Weighted clusters for the spin-1 bilinear-biquadratic model on a three-coordinated hexagonal net, J = (1, 0.2, 0.8), b = 0.2

Spins 1 sit on an infinite three-coordinated hexagonal net. Its 3D cell has twelve sites (A1 to A12), and A6(−1,−1,0) is A6 shifted by (−1,−1,0) cells. Each cell's 18 bonds form three symmetry classes:
class 1, J₁ = 1: A1–A2, A3–A5, A4–A12, A6–A11, A7–A8, A9–A10 (making dimers)
class 2, J₂ = 0.2: A1–A3, A2–A5, A4–A6, A7–A9, A8–A10, A11–A12 (making dimers)
class 3, J₃ = 0.8: A1–A4, A2–A7, A3–A6(−1,−1,0), A5–A9(−1,0,0), A8–A12(0,0,1), A10–A11(0,−1,1) (making dimers)
H = Σ J [Sᵢ·Sⱼ + b (Sᵢ·Sⱼ)²] counts each bond once, with b = 0.2 and ħ = 1. Bound the ground-state energy per site, e.

Bounds are rounded outwards (lower ones down, upper ones up). Unless stated otherwise, gaps and percentages come from the printed numbers.

Let c₁, c₂, c₃ be the means of ⟨S·S⟩ over each class and q₁, q₂, q₃ those of ⟨(S·S)²⟩ over each class. Then e = 0.5 c₁ + 0.1 c₂ + 0.4 c₃ + 0.1 q₁ + 0.02 q₂ + 0.08 q₃. One bond has S·S = −2, −1, 1 at total spin 0, 1, 2, with levels −1.2, −0.8, 1.2 in class 1; −0.24, −0.16, 0.24 in class 2; −0.96, −0.64, 0.96 in class 3. Term by term, e ≥ −(1/2) × 1.2 − (1/2) × 0.24 − (1/2) × 0.96 = −1.2000.

Any state bounds e from above. These repeat a unit along the given cell vectors, perhaps with commuting or disjoint gates on top, so that interval arithmetic can evaluate them on the infinite lattice.
optimized unit | repeated by | e ≤
twelve unentangled spins | (1,0,0) (0,1,0) (0,0,1) | −0.6 + 10⁻⁶
three 8-site clusters | (1,0,0) (0,1,0) (0,0,2) | −0.7912
three 8-site clusters joined by six 3-site gates | (1,0,0) (0,1,0) (0,0,2) | −0.8349

For Anderson's cluster bound, spread one cell's total couplings, 6 for c₁, 1.2 for c₂, 4.8 for c₃, 1.2 for q₁, 0.24 for q₂ and 0.96 for q₃, over the matching terms in a cluster, to make an operator W. Averaged over its symmetry copies, ⟨W⟩ = 12e in the ground state, so e ≥ λ/12 for its lowest eigenvalue λ. The weights can be tuned, and other terms added with weights that cancel over equivalent places, since neither changes that average. These are five of 37 clusters tried with tuned weights, each the best trade-off of bound and simplicity in its size range, except IV, picked as a weaker contrast:
I, A1 with its three neighbours and one further site: A1, A2, A3, A4, A12
II, A1 with its three neighbours and two further sites: A1, A2, A3, A4, A12, A7
III, A1 with its three neighbours and four further sites: A1, A2, A3, A4, A5, A12, A7, A6(−1,−1,0)
IV, a square with its four neighbours: A1, A2, A5, A3, A4, A7, A9(−1,0,0), A6(−1,−1,0)
V, a class-1 bond with its four neighbours and four further sites: A1, A2, A3, A5, A4, A7, A8, A12, A9(−1,0,0), A6(−1,−1,0)

The table has certified lower bounds on e, with the number of free weights in brackets. The gap is from a row's best bound to the best trial state's energy, relative to 1.1016, that state's depth below the infinite-temperature energy 4/15.
cluster | sites | bonds by class | equal weights | tuned weights | added pair terms | added four-site terms | gap | seconds
I | 5 | 2+1+1 | −0.9149 | −0.9101 (2) | −0.9100 (4) | none free | 6.8% | 0.1
II | 6 | 2+1+2 | −0.9311 | −0.9045 (4) | −0.9041 (8) | none free | 6.3% | 0.2
III | 8 | 3+2+3 | −0.8959 | −0.8831 (10) | −0.8773 (26) | −0.8772 (68) | 3.8% | 4
IV | 8 | 2+2+4 | −0.8966 | none free | none free | none free | 5.6% | 0.1
V | 10 | 4+2+4 | −0.8974 | −0.8788 (6) | −0.8748 (16) | not run | 3.6% | 22
On V, tuned weights close 30% of the gap from −0.8974 and added pair terms 6.4%.

Number the sites of III from 1 to 8. Each row's terms share its weight evenly.
for | terms | equal weight | mean in a ground state of that W | tuned weight
c₁ | 1–2 | 2 | −1.351 | 3.6
c₁ | 3–5 | 2 | −1.470 | 1.4
c₁ | 4–6 | 2 | −1.561 | 1
c₂ | 1–3 | 0.6 | −0.731 | 0.9
c₂ | 2–5 | 0.6 | −0.898 | 0.3
c₃ | 1–4 | 1.6 | −1.300 | 2.7
c₃ | 2–7 | 1.6 | −1.433 | 1.2
c₃ | 3–8 | 1.6 | −1.428 | 0.9
q₁ | 1–2 | 0.4 | 2.263 | 0.7
q₁ | 3–5 | 0.4 | 2.497 | 0.4
q₁ | 4–6 | 0.4 | 2.695 | 0.1
q₂ | 1–3 | 0.12 | 1.755 | 0.14
q₂ | 2–5 | 0.12 | 1.873 | 0.1
q₃ | 1–4 | 0.32 | 2.158 | 0.5
q₃ | 2–7 | 0.32 | 2.417 | 0.2
q₃ | 3–8 | 0.32 | 2.400 | 0.26
Equal weights let c₁ be −1.561 on 4–6 but −1.351 on the equivalent 1–2. Tuning gives these two terms the weights 1.0 and 3.6, and both means become −1.440 in a mixture of the tuned W's lowest states. For total Sᶻ = 0, 1, 2, 3, 4, W's lowest levels are −10.5984, −10.5984, −10.5984, −9.3686, −7.6675, and no other sector goes below the least of them. With these rounded weights, interval Cholesky factorization proves W ≥ −10.5984, so e ≥ −0.8832. The table's −0.8831 comes from a separate certificate, with the weights tuned to seven decimals.

That optimum still tells apart operators that the lattice makes equivalent. Added terms equalize the sets (a) and (b) in turn, each the best of up to four tried, using five of the 16 further free weights.
set | added terms | mean just before its turn | weight
(a) | S·S on 1–8 | 0.625 | −0.27
(a) | S·S on 3–4 | 0.663 | 0.02
(a) | S·S on 5–7 | 0.832 | 0.25
(b) | S·S on 1–6 | 0.804 | −0.55
(b) | S·S on 1–7 | 0.820 | 0.07
(b) | S·S on 2–4 | 0.814 | 0.23
(b) | S·S on 5–8 | 0.898 | 0.25
The 16 earlier weights are now 4.25, 0.83, 0.92, 0.69, 0.51, 2.59, 1.51, 0.7, 0.78, 0.16, 0.26, 0.14, 0.1, 0.56, 0.28, 0.12. With this rounding, W ≥ −10.5306, so e ≥ −0.8776, a gain of 0.0056. With unrounded weights, the two steps bring 78% and 22% of the gain. The table's −0.8773 comes from a separate certificate, with all 26 free weights tuned to seven decimals.

The best lower bound is the table's entry for V with added pair terms, whose certificate isn't printed. So −0.8748 ≤ e ≤ −0.8349, which is 0.2349 to 0.2748 below the unentangled state's −0.6. Diagonalizing 12 sites with periods (1,0,0) (0,1,0) (0,0,1) gives an uncertified −0.8698.
uncertified mean | optimum of cluster V | best trial state | difference × coefficient in e
c₁ | −1.4244 | −1.3933 | 0.0156
c₂ | −0.7394 | −0.4810 | 0.0258
c₃ | −1.3570 | −1.3153 | 0.0167
q₁ | 2.3848 | 2.3022 | −0.0083
q₂ | 1.7642 | 1.5954 | −0.0034
q₃ | 2.2552 | 2.1726 | −0.0066
The last column adds up to 0.0398, which differs from cluster V's gap of 0.0399 owing to rounding.

Retuning cluster III, without added terms, at other values of b gives these bounds, beside some of its uncertified means:
b | e ≥ | q₁ | q₂ | q₃
−0.4 | −2.3791 | 3.00 | 1.78 | 2.35
−0.2 | −1.8613 | 2.86 | 1.80 | 2.36
0 | −1.3597 | 2.67 | 1.81 | 2.35
0.4 | −0.4566 | 1.79 | 1.61 | 1.80
0.6 | −0.1445 | 1.31 | 1.47 | 1.35
1 | 0.3224 | 1.05 | 1.26 | 1.07
Used as a trial state at another b, the original ground state has energy e + (0.5 q₁ + 0.1 q₂ + 0.4 q₃)(b − 0.2), which can't be below that row's bound. Since e ≤ −0.8349, b = 0.4 gives 0.5 q₁ + 0.1 q₂ + 0.4 q₃ ≥ (−0.4566 + 0.8349)/0.2 ≥ 1.891 and b = −0.2 gives 0.5 q₁ + 0.1 q₂ + 0.4 q₃ ≤ (−1.8613 + 0.8349)/(−0.4) ≤ 2.566.